Relaxation rate of a birth–death process with saturable gain

A count n = 0, 1, 2, … rises by one at rate b(n) = 0.5n(n − 1) + 12(n + 1)/(n + 4) (pairwise autocatalysis + saturable gain) and falls by one at rate d(n) = 2n + 0.5n(n − 1) + 0.1n(n − 1)(n − 2) (decay + pairwise competition + three-body loss). Bound the generator's gap Δ, with no cut-off on n.

Bounds are rounded outwards (lower ones down, upper ones up), and the constant B in Hardy's inequality is rounded up. Percentages come from the printed bounds.

For any observable f, the differences f(n+1) − f(n) decay under a tridiagonal matrix whose row n is −d(n), a(n) = b(n) + d(n+1), −b(n+1). Constants drop out, so its lowest level is Δ. A positive trial vector with successive ratios v(n) gives Chen's Barta-type bound Δ ≥ inf κ(n), κ = a(n) − d(n)/v(n−1) − b(n+1)v(n).
With v = 1, κ = (3n⁴ + 24n³ + 53n² + 120n + 40)/[10(n + 4)(n + 5)], and runs 0.2, 0.8, 61/35, 221/70, 5.1, 7.6, …. Its least value is at n = 0, so Δ ≥ 1/5.

From π(n+1)/π(n) = b(n)/d(n+1), the equilibrium π runs 0.1613, 0.2419, 0.2323, 0.1694, 0.1018, 0.0529, 0.0244, 0.0102, 0.0039, …, with median 2. Hardy's inequality gives Δ ≥ 1/(4B), where B is the largest product of a tail's probability and the resistance Σ1/(πb) between it and the median. From the unrounded π, the largest on each side are 0.1613 × 2.928 for n ≤ 0 and 0.1952 × 1.214 for n ≥ 4. So Δ ≥ 1/(4 × 0.473) ≥ 0.528.

To force κ ≥ x, take p(n) = b(n+1)v(n) from the pivots p(n) = a(n) − x − b(n)d(n)/p(n−1):
n | b | d | a | p at x = 2.16, rounded down | at 2.17, up
0 | 3 | 0 | 5 | 2.84 | 2.83
1 | 4.8 | 2 | 9.8 | 4.259 | 4.238
2 | 7 | 5 | 16.6 | 6.222 | 6.172
3 | 69/7 | 9.6 | 919/35 | 8.888 | 8.756
4 | 13.5 | 16.4 | 39.5 | 12.43 | 12.05
5 | 18 | 26 | 57 | 17.18 | 16
6 | 23.4 | 39 | 79.4 | 24.12 | 20.2
7 | 327/11 | 56 | 5903/55 | 36.14 | 22.75
8 | 37 | 77.6 | 141.4 | 59.79 | 13.03
9 | 588/13 | 104.4 | 2369/13 | – | −182.3
As p(8) ≥ b(9), continue with v = 1. Then κ(9 + j) − 2.16 ≥ (15j⁴ + 660j³ + 10687j² + 75354j + 193304)/[50(j + 13)(j + 14)] ≥ 0, so Δ ≥ 2.16. The pivot −182.3 shows that a finite block has a level at or below 2.17, so Δ ≤ 2.17.

The same two tests, with x optimized:
pivots kept | tail v | Δ ≥ | Δ ≤ | width over the best upper bound | seconds
2 | 1 | 0.612 | 3.49 | 133% | 0.1
4 | 1 | 1.60 | 2.51 | 42% | 0.1
6 | 1 | 2.086 | 2.238 | 7.0% | 0.1
8 | 1 | 2.1595 | 2.178 | 0.85% | 0.1
10 | 1 | 2.16643 | 2.1682 | 0.082% | 0.1
12 | 1 | 2.16697 | 2.16710 | 0.0060% | 0.1
14 | 1 | 2.16700 | 2.16702 | <0.001% | 0.1

So 2.16700 ≤ Δ ≤ 2.16702, a width of under 0.001% of the upper bound. Hardy reaches 24% of that bound, and v = 1 reaches 9.2%. The test function n has ⟨b⟩/Var n ≈ 8.39/2.82, about 1.37 times that bound (uncertified).